Do 4pσ and 4fφ cross in NeH¹⁰⁺?

An electron in ℝ³ has H = −½Δ − 10/r_A − 1/r_B in atomic units, with A and B fixed R apart. In ξ = (r_A+r_B)/R and η = (r_B−r_A)/R, the level 4pσ has axial angular momentum m = 0, 2 nodes in ξ and one node in η, and 4fφ has m = 3, no node in ξ and no node in η (the names are those of the united atom). Are their energies E(R) ever equal?

Bounds are rounded outwards (lower ones down, upper ones up). The column "apart by at least" and the percentage come from the printed bounds.

4pσ starts from charge 11's 4p as −121/32 − (121/48)R². 3sσ and 4pσ never cross, so at large R they end at −50/9 (n = 3 on A) and −25/8 (n = 4 on A), 4pσ with parabolic numbers n₁ = 2, n₂ = 1. There it is about −25/8 − 1/R + 3/(5R²).
4fφ starts from charge 11's 4f as −121/32 + 0.1500R². At large R, 4fφ becomes A's n = 4 parabolic state with n₁ = 0, n₂ = 0, at −25/8. There it is about −25/8 − 1/R.
These series put 4pσ lower at small R and 4fφ lower at large R.

With E = −2p²/R², 2r_Ar_B(H−E) is the sum of X = −∂(ξ²−1)∂ + m²/(ξ²−1) + p²(ξ²−1) − 11Rξ on ξ > 1 and Y = −∂(1−η²)∂ + m²/(1−η²) + p²(1−η²) − 9Rη on |η| < 1. 4pσ pairs X's third eigenvalue α with Y's second β, and 4fφ the lowest with the lowest. As α + β grows with p and vanishes at the level, a level is above a trial energy exactly when its α + β > 0 there. On Laguerre and Legendre series, X and Y are diagonal plus a sum of squares. Dropping the squares beyond a cut gives exact floors under α and β, and zeroing the coefficients beyond it gives ceilings.
At R = 0.5 and p = 0.686, 4pσ has α ≤ −2.98 and β ≤ 2.94, so α + β ≤ −0.04; 4fφ has α ≥ −12.07 and β ≥ 12.13, so α + β ≥ 0.06. So 4pσ < −2(0.686/0.5)² < 4fφ.
At R = 0.8 and p = 1.087, 4pσ has α ≥ −3.22 and β ≥ 3.26, so α + β ≥ 0.04; 4fφ has α ≤ −12.37 and β ≤ 12.32, so α + β ≤ −0.05. So 4fφ < −2(1.087/0.8)² < 4pσ.
Hence they cross between 0.5 and 0.8. At 0.8, cuts at N Laguerre and L Legendre terms give:
N | L | 4fφ | 4pσ | apart by at least | time
4 | 3 | [−3.73, −3.70] | [−4.14, −3.48] | overlap | 6 ms
4 | 5 | [−3.705, −3.704] | [−3.697, −3.678] | 0.007 | 7 ms
4 | 7 | [−3.7043, −3.7042] | [−3.6796, −3.6794] | 0.0246 | 6 ms

Bisecting [0.5, 0.8], with cuts that enclose each level to 1/30 of their difference before rounding:
R | 4pσ | 4fφ | lower | N, L (each the larger of the two levels')
0.6 | [−3.747, −3.746] | [−3.735, −3.733] | 4pσ | 5, 6
0.7 | [−3.7110, −3.7109] | [−3.7197, −3.7195] | 4fφ | 4, 7
0.65 | [−3.7281, −3.7280] | [−3.7270, −3.7269] | 4pσ | 5, 7
0.68 | [−3.7178, −3.7176] | [−3.7227, −3.7225] | 4fφ | 4, 7
0.66 | [−3.72460, −3.72458] | [−3.72551, −3.72550] | 4fφ | 5, 7
0.655 | [−3.72634, −3.72633] | [−3.72624, −3.72623] | 4pσ | 5, 8
0.658 | [−3.72530, −3.72528] | [−3.72581, −3.72579] | 4fφ | 5, 7
0.656 | [−3.72599, −3.72598] | [−3.72609, −3.72608] | 4fφ | 5, 8
A crossing lies in [0.655, 0.656], a range of 0.15%. The product RE falls as R grows, by the virial theorem, so the energy there is between 0.656×(−3.726)/0.655 ≥ −3.732 and 0.655×(−3.7263)/0.656 ≤ −3.720, using long cuts for 4pσ's floor at 0.656 and its ceiling at 0.655.

There, uncertified, 4pσ has kinetic energy 3.50, ⟨ξ⟩ = 2.91 and ⟨η⟩ = 0.07 in its eigenfunctions of X and Y, and 4fφ has 3.63, 4.25 and 0.16, so the slopes differ by 0.13/0.655 ≈ 0.20.

Since RE falls, on a stretch [x, y] the difference 4pσ − 4fφ is at least (y × 4pσ's floor at y − x × 4fφ's ceiling at x)/y:
on [1.479, 1.5], (1.479×3.595 − 1.5×3.533)/1.5 ≥ 0.0116;
on [1.459, 1.479], (1.459×3.598 − 1.479×3.536)/1.479 ≥ 0.0133;
on [1.439, 1.459], (1.439×3.601 − 1.459×3.54)/1.459 ≥ 0.0116;
on [1.419, 1.439], (1.419×3.604 − 1.439×3.543)/1.439 ≥ 0.0109;
on [1.4, 1.419], (1.4×3.607 − 1.419×3.546)/1.419 ≥ 0.0127;
on [1.381, 1.4], (1.381×3.61 − 1.4×3.549)/1.4 ≥ 0.0120;
on [1.362, 1.381], (1.362×3.613 − 1.381×3.552)/1.381 ≥ 0.0112;
on [0.8, 0.8006], (0.8×3.704 − 0.8006×3.68)/0.8006 ≥ 0.0212.
With 54 more such stretches, not shown, that excludes a crossing from 0.8 to 1.5.